A Delsarte–Yudin test of the axes through a Reed–Solomon code of length 2 and dimension 2 over GF(9) as a ground state of −r on ℝP¹⁵

N = 81 undirected axes in ℝ¹⁶ act as classical particles. Two at an angle θ have the distance r = sin θ. The energy E sums −r over all 3240 pairs, and E₀ is its minimum. The candidate is the axes through the values of all polynomials of degree below 2 over GF(9) at 2 fixed points, with each symbol replaced by a vertex of a regular simplex in ℝ⁸ centred at 0 and the whole vector normalized.

Bounds are rounded outwards (lower ones down, upper ones up). Unlike other decimals, differences from a bound (also as percentages) use its printed value.

Words that differ in w places have the inner product 1 − (9/16)w. Any 2 symbols determine a word, so inclusion–exclusion counts its partners as 16 at w = 1, 64 at w = 2. For axes these inner products are squared.

With t = cos²θ, a pair has f(t) = −(1 − t)^(1/2). The zonal polynomials of ℝP¹⁵ are P₁ = (16t − 1)/15, P₂ = (120t² − 36t + 1)/85, P₃ = (704t³ − 440t² + 60t − 1)/323, … Decimals are calculated from unrounded values, and then rounded.
t | partners n | f | P₁ | P₂ | P₃
1/64 | 64 | −0.9921567 | −1/20 | 239/43520 | −685/1323008
49/256 | 16 | −0.8992184 | 11/80 | −12241/696320 | −0.0021637
So E/N = ½ Σ n f = −38.94276. The candidate's structure factors S_k = 1 + Σ n P_k are S₁ = 0, S₂ = 9315/8704, S₃ = 0.93224, so it's a 1-design. Any configuration's S_k are sums of squares, and for h = Σ c_k P_k,
2E/N = 81c₀ − h(1) + Σ n (f − h) + Σ_(k≥1) c_k S_k.
A bound needs h ≤ f and c₁, c₂, … ≥ 0.

Interpolating f at its own 1/64, 1/64, 49/256, 49/256 gives Newton coefficients −0.9921567, 0.5039526, 0.1408751, 0.08283073, and h = −0.9672553 + 0.5111878 P₁ + 0.1233928 P₂ + 0.0380033 P₃. It proves E₀/N ≥ −39.0266, and misses the candidate by (c₂S₂ + c₃S₃)/2 ≈ 0.084.

With S₁ = 0 the 80 partners have the mean t = 13/256, so Jensen's inequality suggests a tangent nearby. At t = 1/15, f = −0.9660918 and f′ = 0.5175492, so the tangent is h = −0.9682482 + 0.4852023 P₁. The slack f − h = (t − 1/15)² f⁽²⁾(ξ)/2 is nonnegative, like every derivative of f. Hence E₀/N ≥ (81c₀ − h(1))/2 ≈ (81 × (−0.9682482) − (−0.4830459))/2, and
−38.9726 ≤ E₀/N ≤ −38.9427.

These bounds differ by 0.0299, which is 12% of the 0.253 saved over random positions. Of the slack, 37.8% comes from t = 1/64 and 62.2% from t = 49/256. The candidate is not a ground state: numerical descent reaches a verified E/N ≤ −38.9678, which is below the candidate's E/N by 0.0250, or 84% of the gap. So −38.9726 ≤ E₀/N ≤ −38.9678.